The total spin of the ground state of a Heisenberg magnet on a graph of seven sites and twelve bonds

Site i has spin sᵢ and spin vector Sᵢ (ħ = 1). How large can the total spin of a ground state be, and how much does a larger spin cost?
  (a) H = S₁·S₂ + S₁·S₃ + S₁·S₄ + S₂·S₃ + S₂·S₅ + S₃·S₆ + S₄·S₅ + S₄·S₆ + S₄·S₇ + S₅·S₆ + S₅·S₇ + S₆·S₇, with spin 1/2 on sites 1, 2, 3, 4, 5 and 6; 1 on site 7
  (b) H = S₁·S₂ + S₁·S₃ + S₁·S₄ + S₂·S₃ + S₂·S₅ + S₃·S₆ + S₄·S₅ + S₄·S₆ + S₄·S₇ + S₅·S₆ + S₅·S₇ + S₆·S₇, with all spins 1/2

Bounds are rounded outwards (lower ones down, upper ones up). Percentages come from the rounded numbers as printed.

(a) First take the state with
  S₄ + S₅ (spin 1) and S₇ coupled to spin 0, with scalar product −2
  the singlets S₁·S₂ = S₃·S₆ = −3/4
In a group of sites at its largest spin p, Sᵢ acts as sᵢ/p times the group's spin, and an inner bond gives sᵢsⱼ. A bond between separate factors of the state gives ⟨Sᵢᶻ⟩⟨Sⱼᶻ⟩. This gives ⟨H⟩ = −3/4 − 3/4 + 1/4 − 1 − 1 = −13/4 = −3.25.

Over all pairs of a group with total spin S, Σ Sᵢ·Sⱼ = [S(S+1) − Σ sᵢ(sᵢ+1)]/2. Two groups of sites whose spins add up to p and q have, at total spin S, a scalar product of at least [S(S+1) − p(p+1) − q(q+1)]/2. When a block's field μ equals one of its allowed values of S, S(S+1)/2 − μS is least there. A multiplet of spin 2 or more has a member with Σᵢ Sᵢᶻ ≥ 2. On it, write H as the sum of the left sides in
  −S₇ᶻ ≥ −1
  S₁·S₄ − (S₁ + S₄)ᶻ ≥ (2 − 2·(3/4))/2 − 1 = −3/4
  S₂·S₅ − (S₂ + S₅)ᶻ ≥ −3/4
  S₃·S₆ − (S₃ + S₆)ᶻ ≥ −3/4
  S₁·S₂ + S₁·S₃ + S₂·S₃ − (3/2)(S₁ + S₂ + S₃)ᶻ ≥ (15/4 − 3·(3/4))/2 − 9/4 = −3/2
  S₄·S₅ + S₄·S₆ + S₄·S₇ + S₅·S₆ + S₅·S₇ + S₆·S₇ − (3/2)(S₄ + S₅ + S₆ + S₇)ᶻ ≥ (15/4 − 3·(3/4) − 2)/2 − 9/4 = −5/2
  (5/2)Σᵢ Sᵢᶻ ≥ 5
The shared terms add up: −1 − 1·(3/2) + 5/2 = 0 for S₇ᶻ, S₁ᶻ, S₄ᶻ, S₂ᶻ, S₅ᶻ, S₃ᶻ, S₆ᶻ. So its energy is at least −9/4 = −2.25.

Every ground state therefore has spin at most 1, and reaching spin 2 costs at least −9/4 + 13/4 = 1. Numerically (uncertified) the two energies are −3.491 and −1.839, so that is 61% of the true cost.

(b) First take 3a + 4b + 3c − 3d, where a = (1,2)(3,6)(4,5), b = (1,4)(2,5)(3,6), c = (1,3)(2,5)(4,6), d = (2,3)(4,7)(5,6) are products of singlets (↑↓ − ↓↑)/√2, with the free spin up. Between two of them, Sᵢ·Sⱼ is −3/4 or 3/4 times the overlap if their bonds link i to j in an odd or even number of steps, and otherwise 0. So
  ⟨a|H|a⟩ = (3/4)(−1 − 1 − 1) = −9/4
  ⟨a|b⟩ = 1/2, ⟨a|H|b⟩ = (3/8)(−1 − 1 − 1 − 1 − 1) = −15/8
  ⟨a|c⟩ = 1/4, ⟨a|H|c⟩ = (3/16)(−1 − 1 − 1 + 1 − 1 − 1 − 1 − 1 + 1) = −15/16
  ⟨a|d⟩ = −1/8, ⟨a|H|d⟩ = (−3/32)(−1 + 1 − 1 − 1 − 1 − 1 − 1 + 1 − 1 − 1 + 1 − 1) = 9/16
  ⟨b|H|b⟩ = (3/4)(−1 − 1 − 1) = −9/4
  ⟨b|c⟩ = 1/2, ⟨b|H|c⟩ = (3/8)(−1 − 1 − 1 − 1 − 1) = −15/8
  ⟨b|d⟩ = −1/4, ⟨b|H|d⟩ = (−3/16)(−1 − 1 − 1 − 1 − 1 − 1) = 9/8
  ⟨c|H|c⟩ = (3/4)(−1 − 1 − 1) = −9/4
  ⟨c|d⟩ = −1/8, ⟨c|H|d⟩ = (−3/32)(1 − 1 − 1 − 1 − 1 − 1 + 1 − 1 − 1 − 1 − 1 + 1) = 9/16
  ⟨d|H|d⟩ = (3/4)(−1 − 1 − 1) = −9/4
and ⟨H⟩ = [9·(−9/4) + 24·(−15/8) + 18·(−15/16) − 18·(9/16) + 16·(−9/4) + 24·(−15/8) − 24·(9/8) + 9·(−9/4) − 18·(9/16) + 9·(−9/4)]/[9 + 24·(1/2) + 18·(1/4) − 18·(−1/8) + 16 + 24·(1/2) − 24·(−1/4) + 9 − 18·(−1/8) + 9] = −2007/656 ≤ −3.0594.

A multiplet of spin 3/2 or more has a member with Σᵢ Sᵢᶻ ≥ 3/2. On it, write H as the sum of the left sides in
  −S₇ᶻ ≥ −1/2
  S₁·S₄ − (S₁ + S₄)ᶻ ≥ −3/4
  S₂·S₅ − (S₂ + S₅)ᶻ ≥ −3/4
  S₃·S₆ − (S₃ + S₆)ᶻ ≥ −3/4
  (1/3)[S₁·S₂ + S₁·S₃ + S₂·S₃] ≥ (1/3)(3/4 − 3·(3/4))/2 = −1/4
  (2/3)[S₁·S₂ + S₁·S₃ + S₂·S₃ − (3/2)(S₁ + S₂ + S₃)ᶻ] ≥ (2/3)[(15/4 − 3·(3/4))/2 − 9/4] = −1
  S₄·S₅ + S₄·S₆ + S₄·S₇ + S₅·S₆ + S₅·S₇ + S₆·S₇ − (S₄ + S₅ + S₆ + S₇)ᶻ ≥ (2 − 4·(3/4))/2 − 1 = −3/2
  2Σᵢ Sᵢᶻ ≥ 3
Here −1 − 1 + 2 = 0 for S₇ᶻ, S₄ᶻ, S₅ᶻ, S₆ᶻ; −1 − (2/3)·(3/2) + 2 = 0 for S₁ᶻ, S₂ᶻ, S₃ᶻ; 1/3 + 2/3 = 1 for S₁·S₂, S₁·S₃, S₂·S₃. So its energy is at least −5/2 = −2.5.

Every ground state therefore has spin 1/2, and reaching spin 3/2 costs at least −5/2 + 2007/656 = 367/656 ≥ 0.5594. Numerically the two energies are −3.233 and −1.896, so that is 42% of the true cost.